A donor near a hard surface in a strong magnetic field

A unit charge sits at the origin, and the electron is kept to −0.1 < z by a hard wall, with no image forces. In effective atomic units the nonrelativistic electron has H = ½(p + A)² − 500 − 1/r, with A = 500(−y, x, 0), so B = 1000, and the lowest Landau level is at 0. In the 3D continuum, enclose E, the lowest level with L_z = −1.

Bounds, including those on constants and percentages, are rounded outwards (lower ones down, upper ones up), as are the least and greatest depths. Gaps and percentages come from the printed numbers.

The Landau level n costs 1000n. Let Vₙ(z) be the attraction's element between levels 0 and n. A unit charge at the origin has V₀ = √500·[(1 − 2ζ²)g + 2ζ]/2, with ζ = √500·|z| and g = √π exp(ζ²) erfc ζ. That peaks at ½√(500π) ≤ 19.9, where (Vₙ/V₀)² = 1/8, 3/64 and 25/1024 for n = 1, 2, 3, and falls as 1/|z| − 0.002/|z|³. On n ≥ 1, a computed matrix norm gives 1/r ≤ 0.73n√B, so the attraction uses at most 0.73/√1000 ≤ 0.024 of those levels' cost. Completing the square on them puts E between the lowest levels of the 1D wells V₀ and
  W = V₀ + Y/0.976,  Y = Σ Vₙχₙ over all n ≥ 1.
Freezing z gives χₙ = Vₙ/(1000n), and Schur's test allows the smoothed χₙ = (1000n + ½p_z²)⁻¹Vₙ, taken on the whole line. The table's Y is summed from unrounded Vₙ.
z | axial attraction | V₀ | V₁ | V₂ | frozen Y | smoothed Y
0 | ∞ | 19.8 | 7.01 | 4.3 | 0.066 | 0.048
0.015 | 66.7 | 18.4 | 5.74 | 3.1 | 0.040 | 0.034
0.03 | 33.3 | 16.1 | 4.01 | 1.8 | 0.018 | 0.018
0.06 | 16.7 | 12.0 | 1.87 | 0.58 | 0.0037 | 0.0045
0.12 | 8.33 | 7.43 | 0.509 | 0.078 | 2.6e-4 | 3.4e-4
0.3 | 3.33 | 3.26 | 0.0477 | 0.0017 | 2.3e-6 | 2.4e-6
1.2 | 0.833 | 0.832 | 8.13e-4 | 2.1e-6 | 6.6e-10 | 6.6e-10

The nodes of u″ = −q²u, q² = 2(depth + ε), count the levels below ε. Take ε = −1.139 with the frozen W's greatest depth in each step, and ε = −0.506 with V₀'s least. Start from u(−0.1) = 0, and carry q and u′/u unrounded.
z | greatest | q | final u′/u | least | q | final u′/u
−0.1 to 0 | 19.9 | 6.13 | 8.72 | 8.56 | 4.01 | 9.46
0 to 0.04 | 19.9 | 6.13 | 5.30 | 14.5 | 5.29 | 6.01
0.04 to 0.08 | 14.6 | 5.19 | 3.46 | 10 | 4.36 | 4.22
0.08 to 0.12 | 10.1 | 4.23 | 2.40 | 7.41 | 3.72 | 3.13
0.12 to 0.17 | 7.44 | 3.55 | 1.57 | 5.51 | 3.16 | 2.27
0.17 to 0.23 | 5.53 | 2.96 | 0.951 | 4.19 | 2.71 | 1.60
0.23 to 0.3 | 4.21 | 2.48 | 0.484 | 3.26 | 2.35 | 1.09
0.3 to 0.37 | 3.28 | 2.07 | 0.176 | 2.66 | 2.08 | 0.730
0.37 to 0.47 | 2.68 | 1.76 | −0.133 | 2.1 | 1.79 | 0.380
0.47 to 0.59 | 2.12 | 1.40 | −0.376 | 1.68 | 1.53 | 0.0905
0.59 to 0.7 | 1.69 | 1.05 | −0.520 | 1.41 | 1.34 | −0.109
0.7 to 0.9 | 1.43 | 0.763 | −0.712 | 1.1 | 1.09 | −0.358
0.9 to 1.2 | 1.11 | 0.241i | −0.882 | 0.831 | 0.806 | −0.625
1.2 to 1.7 | 0.835 | 0.780i | −1.02 | 0.586 | 0.400 | −1.03
Beyond 1.7 the depths 0.588 and 0 add a node if u′/u < −1.05 and −1.01. With 0 and 1 nodes, −1.139 ≤ E ≤ −0.506.

With fine steps, and χ₁ to χ_N smoothed and used in the trial f(z)(|0⟩ + Σχₙ|n⟩):
N | lower | upper | gap/binding | seconds
0 | −0.80866 | −0.80813 | 0.066% | 0.2
1 | −0.80863 | −0.80839 | 0.030% | 0.2
3 | −0.80862 | −0.80844 | 0.022% | 0.2
10 | −0.80862 | −0.80845 | 0.021% | 0.2
40 | −0.80862 | −0.80845 | 0.021% | 0.2
Relative gaps use the electron's binding energy at the best upper bound, 0.80845. The adiabatic approximation, which keeps V₀ alone, has its level between −0.80827 and −0.80813. So the fine steps account for a gap of at most 0.018%, and that approximation misses between 0.022% and 0.061% of the binding.

The adiabatic state has ⟨V₀⟩ ≈ 1.96, ⟨z⟩ ≈ 0.93 and √⟨z²⟩ ≈ 1.13 (uncertified), and rms distance from the axis √(4/1000) ≈ 0.0632.

Varying B:
B | lower | upper
1000 | −0.80862 | −0.80845
3000 | −1.00322 | −1.00301
7000 | −1.25671 | −1.25643
15000 | −1.64034 | −1.63995
30000 | −2.21264 | −2.21210